Particular solutions in a notched pentagon

The vertices are A(0, 0), B(7, 2), C(5, 4), D(3, 3) and E(2, 5), anticlockwise. Enclose the lowest eigenvalues of the continuum −∇² with hard walls.

Bounds are rounded outwards (lower ones down, upper ones up), and the relative error ε is rounded up.

In polar coordinates about a corner, with θ = 0 on the next side and continuous across the polygon, write [ν] = J_ν(1.44r) sin νθ. If ν is a multiple of 180°/angle, this vanishes on both adjacent sides. The sum u of the terms below solves −∇²u = 1.44²u exactly, and is fitted to be small on the walls. Every fit starts from an accurate finite-element estimate of the level.

corner | angle | terms | r, θ at (2.5, 2) | value there
A | 52.25° | 0.37[3.445] | 3.202, 22.7° | 0.151
B | 60.95° | −0.62[2.953] − 0.02[5.907] | 4.500, 45.0° | 0.027
C | 108.43° | 0.94[1.660] − 0.24[3.320] − 0.69[4.980] | 3.202, 12.1° | −0.182
D | 270° | 1.48[2/3] − 0.2[4/3] − 1.48[2] − 0.73[8/3] + 0.7[10/3] + 0.8[4] + 0.26[14/3] + 0.33[16/3] | 1.118, 126.9° | 1.342
E | 48.37° | −1[3.722] | 3.041, 31.3° | −0.336

side | u at its midpoint, corner by corner | proved bound on its size along the side
AB | −0.111 + 0.230 − 0.109 = 0.010 | 0.033
BC | −0.035 − 0.117 + 0.150 = −0.002 | 0.042
CD | −0.0681 − 0.1966 + 0.2655 = 0.0008 | 0.013
DE | 0.0078 + 0.1041 − 0.1172 = −0.0053 | 0.011
EA | 0.130 + 0.194 − 0.291 = 0.033 | 0.035

On the disc of radius 1.1 about (2.5, 2), the angular mean of u is 1.002 J₀(1.44r), whose square integrates to 1.002²π×1.1²(J₀² + J₁²), with J₀ = 0.465 and J₁ = 0.568 at the rim. So ‖u‖ ≥ 1.43. Then ε = (wall maximum)√area/‖u‖ ≤ 0.042√15/1.43 ≤ 0.12, and Moler–Payne puts a level between 1.44²/(1 ± ε), in [1.85, 2.36]. It is λ₁, since finite elements prove λ₂ ≥ 2.98. Longer sums, with the wavenumber refitted, give:

terms | relative error ε | lower | upper | time
16 | 0.047 | 2.01 | 2.22 | 0.2 s
24 | 0.013 | 2.081 | 2.137 | 0.3 s
32 | 0.00093 | 2.1070 | 2.1110 | 0.4 s
40 | 9.3×10⁻⁵ | 2.10879 | 2.10919 | 0.5 s
48 | 4.1×10⁻⁵ | 2.10890 | 2.10908 | 0.7 s

With one corner left out and all 32 terms placed at the others, ε is useless without D (ν = 2/3), 0.0077 without C (ν = 1.660), 0.00063 without E (ν = 3.722), 0.00047 without A (ν = 3.445) and 0.00047 without B (ν = 2.953).

Higher levels are enclosed in the same way, and numbered by finite-element bounds on their neighbours.

level | the one before ≤ | the next ≥ | ε, 48 terms | enclosure
2 | 2.11 | 4.73 | 1.3×10⁻⁵ | 3.012429 to 3.012509
3 | 3.02 | 5.56 | 8.6×10⁻⁵ | 4.81351 to 4.81435
4 | 4.82 | 6.93 | 4.9×10⁻⁵ | 5.65872 to 5.65928